Ternary alloy on the stretched triangular lattice: how to share the energy among clusters

The infinite stretched triangular lattice consists of the integer points (x, y) with x + y even, with metric R² = x² + 5y². Each site holds an atom X, Y or Z. An X or Y has the energy −μ, and a pair of them has V, labelled by its symmetry class and species. Z has no energy.

class | R² | example | pairs per site
1 | 4 | (0,0) to (2,0) | 1
2 | 6 | (0,0) to (1,1) | 2

Bound the ground-state energy per site, E₀, for (V₁_XX, V₁_YY, V₁_XY, V₂_XX, V₂_YY, V₂_XY, μ_X, μ_Y) = (6, 1, −6, 1, 5, 5, 3, 9), (10, 2, 6, 7, −1, −1, 9, 4) and (10, 11, 4, 1, 9, 6, 25, 28).

With θ and P the fractions of sites and of ordered pairs that hold those species, the energy per site is E = V₁_XX P₁_XX + V₁_YY P₁_YY + 2V₁_XY P₁_XY + 2V₂_XX P₂_XX + 2V₂_YY P₂_YY + 4V₂_XY P₂_XY − μ_X θ_X − μ_Y θ_Y. If a cluster's energy ε averages to E over its symmetry images, then E₀ ≥ min ε. Equal shares divide each coefficient by the number of such terms in the cluster. Optimized shares, from a linear program, move weight between terms that are congruent under the lattice's symmetries. Consistent marginals also allow differences of congruent products that are not in H, which average to zero too. Every bound is checked exactly on all states. The clusters need not be nested, and a site's letter also stands for its value.

sites | cluster | terms in θ_X, θ_Y, P₁_XX, P₁_YY, P₁_XY, P₂_XX, P₂_YY, P₂_XY | states up to symmetry
4 | a (1,−1), b (0,0), c (2,0), d (1,1) | 4, 4, 1, 1, 2, 4, 4, 8 | 36
5 | a (0,0), b (2,0), c (1,1), d (0,2), e (2,2) | 5, 5, 2, 2, 4, 4, 4, 8 | 81
6 | a (0,0), b (2,0), c (−1,1), d (3,1), e (0,2), f (2,2) | 6, 6, 2, 2, 4, 4, 4, 8 | 216
7 | a (0,0), b (2,0), c (−1,1), d (1,1), e (3,1), f (0,2), g (2,2) | 7, 7, 4, 4, 8, 8, 8, 16 | 648

The 4-site cluster can be checked by hand. The table below lists its states up to symmetry, with their sums of the terms in θ_X, θ_Y, P₁_XX, P₁_YY, P₁_XY, P₂_XX, P₂_YY, P₂_XY, and their energies.
For (6, 1, −6, 1, 5, 5, 3, 9), equal shares for (θ_X, θ_Y, P₁_XX, P₁_YY, P₁_XY, P₂_XX, P₂_YY, P₂_XY) are (−3/4, −9/4, 6, 1, −6, 1/2, 5/2, 5/2), which gives ε₁ ≥ −9. Adding −(9/4)(aˣ + dˣ) + (9/4)(bˣ + cˣ) − (3/4)(aʸ + dʸ) + (3/4)(bʸ + cʸ) (aˣ is 1 if a holds X, and otherwise 0), which averages to 0, gives ε₁′ ≥ −6.
For (10, 2, 6, 7, −1, −1, 9, 4), equal shares are (−9/4, −1, 10, 2, 6, 7/2, −1/2, −1/2), which gives ε₂ ≥ −13/2. Adding (9/8)(aˣ + dˣ) − (9/8)(bˣ + cˣ) + (17/8)(aʸ + dʸ) − (17/8)(bʸ + cʸ) − (17/16)(aʸbˣ + aʸcˣ + bˣdʸ + cˣdʸ) + (17/16)(aˣbʸ + aˣcʸ + bʸdˣ + cʸdˣ), which averages to 0, gives ε₂′ ≥ −17/4.
For (10, 11, 4, 1, 9, 6, 25, 28), equal shares are (−25/4, −7, 10, 11, 4, 1/2, 9/2, 3), which gives ε₃ ≥ −71/4. Adding (15/4)(aˣ + dˣ) − (15/4)(bˣ + cˣ) + (aʸ + dʸ) − (bʸ + cʸ) + (aʸbˣ + aʸcˣ + bˣdʸ + cˣdʸ) − (aˣbʸ + aˣcʸ + bʸdˣ + cʸdˣ), which averages to 0, gives ε₃′ ≥ −14.

abcd | sums of its terms | 4ε₁ | 2ε₁′ | 4ε₂ | 16ε₂′ | 4ε₃ | 2ε₃′
ZZZZ | 0, 0, 0, 0, 0, 0, 0, 0 | 0 | 0 | 0 | 0 | 0 | 0
ZZZX | 1, 0, 0, 0, 0, 0, 0, 0 | −3 | −6 | −9 | −18 | −25 | −5
ZZZY | 0, 1, 0, 0, 0, 0, 0, 0 | −9 | −6 | −4 | 18 | −28 | −12
ZZXZ | 1, 0, 0, 0, 0, 0, 0, 0 | −3 | 3 | −9 | −54 | −25 | −20
ZZXX | 2, 0, 0, 0, 0, 1, 0, 0 | −4 | −2 | −4 | −16 | −48 | −24
ZZXY | 1, 1, 0, 0, 0, 0, 0, 1 | −2 | 2 | −15 | −61 | −41 | −24
ZZYZ | 0, 1, 0, 0, 0, 0, 0, 0 | −9 | −3 | −4 | −50 | −28 | −16
ZZYX | 1, 1, 0, 0, 0, 0, 0, 1 | −2 | −4 | −15 | −59 | −41 | −17
ZZYY | 0, 2, 0, 0, 0, 0, 1, 0 | −8 | −4 | −10 | −40 | −38 | −19
ZXXZ | 2, 0, 1, 0, 0, 0, 0, 0 | 18 | 18 | 22 | 52 | −10 | −20
ZXXX | 3, 0, 1, 0, 0, 2, 0, 0 | 19 | 14 | 41 | 146 | −31 | −23
ZXXY | 2, 1, 1, 0, 0, 0, 0, 2 | 29 | 22 | 14 | 20 | −14 | −16
ZXYZ | 1, 1, 0, 0, 1, 0, 0, 0 | −36 | −12 | 11 | −8 | −37 | −28
ZXYX | 2, 1, 0, 0, 1, 1, 0, 1 | −27 | −12 | 14 | 39 | −48 | −28
ZXYY | 1, 2, 0, 0, 1, 0, 1, 1 | −25 | −8 | 3 | −23 | −35 | −23
ZYYZ | 0, 2, 0, 1, 0, 0, 0, 0 | −14 | −4 | 0 | −68 | −12 | −10
ZYYX | 1, 2, 0, 1, 0, 0, 0, 2 | 3 | 0 | −13 | −68 | −13 | −7
ZYYY | 0, 3, 0, 1, 0, 0, 2, 0 | −3 | 0 | −8 | −66 | −4 | −4
XZZX | 2, 0, 0, 0, 0, 0, 0, 0 | −6 | −12 | −18 | −36 | −50 | −10
XZZY | 1, 1, 0, 0, 0, 0, 0, 0 | −12 | −12 | −13 | 0 | −53 | −17
XZXX | 3, 0, 0, 0, 0, 2, 0, 0 | −5 | −7 | 1 | 22 | −71 | −28
XZXY | 2, 1, 0, 0, 0, 1, 0, 1 | −3 | −3 | −10 | −23 | −64 | −28
XZYX | 2, 1, 0, 0, 0, 0, 0, 2 | 5 | −5 | −26 | −68 | −54 | −18
XZYY | 1, 2, 0, 0, 0, 0, 1, 1 | −1 | −5 | −21 | −49 | −51 | −20
XXXX | 4, 0, 1, 0, 0, 4, 0, 0 | 20 | 10 | 60 | 240 | −52 | −26
XXXY | 3, 1, 1, 0, 0, 2, 0, 2 | 30 | 18 | 33 | 114 | −35 | −19
XXYX | 3, 1, 0, 0, 1, 2, 0, 2 | −18 | −12 | 17 | 86 | −59 | −28
XXYY | 2, 2, 0, 0, 1, 1, 1, 2 | −16 | −8 | 6 | 24 | −46 | −23
XYYX | 2, 2, 0, 1, 0, 0, 0, 4 | 20 | 4 | −26 | −68 | −14 | −4
XYYY | 1, 3, 0, 1, 0, 0, 2, 2 | 14 | 4 | −21 | −66 | −5 | −1
YZZY | 0, 2, 0, 0, 0, 0, 0, 0 | −18 | −12 | −8 | 36 | −56 | −24
YZXY | 1, 2, 0, 0, 0, 0, 0, 2 | −1 | 1 | −21 | −68 | −57 | −28
YZYY | 0, 3, 0, 0, 0, 0, 2, 0 | −7 | −5 | −16 | −30 | −48 | −22
YXXY | 2, 2, 1, 0, 0, 0, 0, 4 | 40 | 26 | 6 | −12 | −18 | −12
YXYY | 1, 3, 0, 0, 1, 0, 2, 2 | −14 | −4 | −5 | −38 | −33 | −18
YYYY | 0, 4, 0, 1, 0, 0, 4, 0 | 8 | 4 | −16 | −64 | 4 | 2

For (6, 1, −6, 1, 5, 5, 3, 9), take species Y at (0,0); species X at (0,2); otherwise species Z, with periods (4,0), (2,2) (4-site cell). Its moments (θ_X, θ_Y, P₁_XX, P₁_YY, P₁_XY, P₂_XX, P₂_YY, P₂_XY) are (1/4, 1/4, 0, 0, 1/4, 0, 0, 0), so E₀ ≤ −6. The table gives a lowest state of each cluster under equal shares, and its lower bounds. Gaps, in brackets, are relative to the ordering energy (a uniformly random configuration’s energy minus this one’s), −1 + 6 = 5. An entry “same” repeats the bound to its left.

sites | lowest state | equal | optimized | marginals
4 | ZXYZ | −9 (60%) | −6 | same
5 | XYZXY | −54/5 (96%) | −6 | same
6 | XYZZXY | −10 (80%) | −22/3 (27%) | −6
7 | XYZZZXY | −45/7 (8.6%) | −6 | same

So E₀ = −6. On 4 sites equal shares pick ZXYZ, which, averaged over the cluster's symmetries, gives ⟨bˣ⟩ = 1/2 but ⟨aˣ⟩ = 0, although these are congruent. On 6 sites optimized shares still allow ZZYYZZ (1/3) and XYXZXY (2/3), which give ⟨aˣdʸ⟩ = 0 but ⟨aʸdˣ⟩ = 1/3.

For (10, 2, 6, 7, −1, −1, 9, 4), take species X at (0,0); species Z at (0,2); otherwise species Y, with periods (4,0), (2,2) (4-site cell). Its moments are (1/4, 1/2, 0, 1/2, 0, 0, 0, 1/4), so E₀ ≤ −17/4. Gaps, in brackets, are relative to the ordering energy, −7/9 + 17/4 = 125/36.

sites | lowest state | equal | optimized | marginals
4 | XZYX | −13/2 (65%) | −17/4 | same
5 | ZXYZX | −27/5 (33%) | −17/4 | same
6 | ZXXYZX | −37/6 (55%) | −5 (22%) | −9/2 (7.2%)
7 | ZXXZYZX | −69/14 (20%) | −17/4 | same

So E₀ = −17/4.

For (10, 11, 4, 1, 9, 6, 25, 28), take species Y at (0,0); species Z at (1,1); otherwise species X, with periods (4,0), (2,2) (4-site cell). Its moments are (1/2, 1/4, 0, 0, 1/4, 1/4, 0, 1/8), so E₀ ≤ −14. Gaps, in brackets, are relative to the ordering energy, −86/9 + 14 = 40/9. Consistent marginals gain nothing over optimized shares on these clusters.

sites | lowest state | equal | optimized
4 | XZXX | −71/4 (84%) | −14
5 | XYZXY | −86/5 (72%) | −14
6 | XYXZXY | −101/6 (64%) | −33/2 (56%)
7 | XYXZXXY | −235/14 (63%) | −14

So E₀ = −14.

The linear programs for the two largest clusters took 0.07 s on 6 sites and 0.2 s on 7 sites.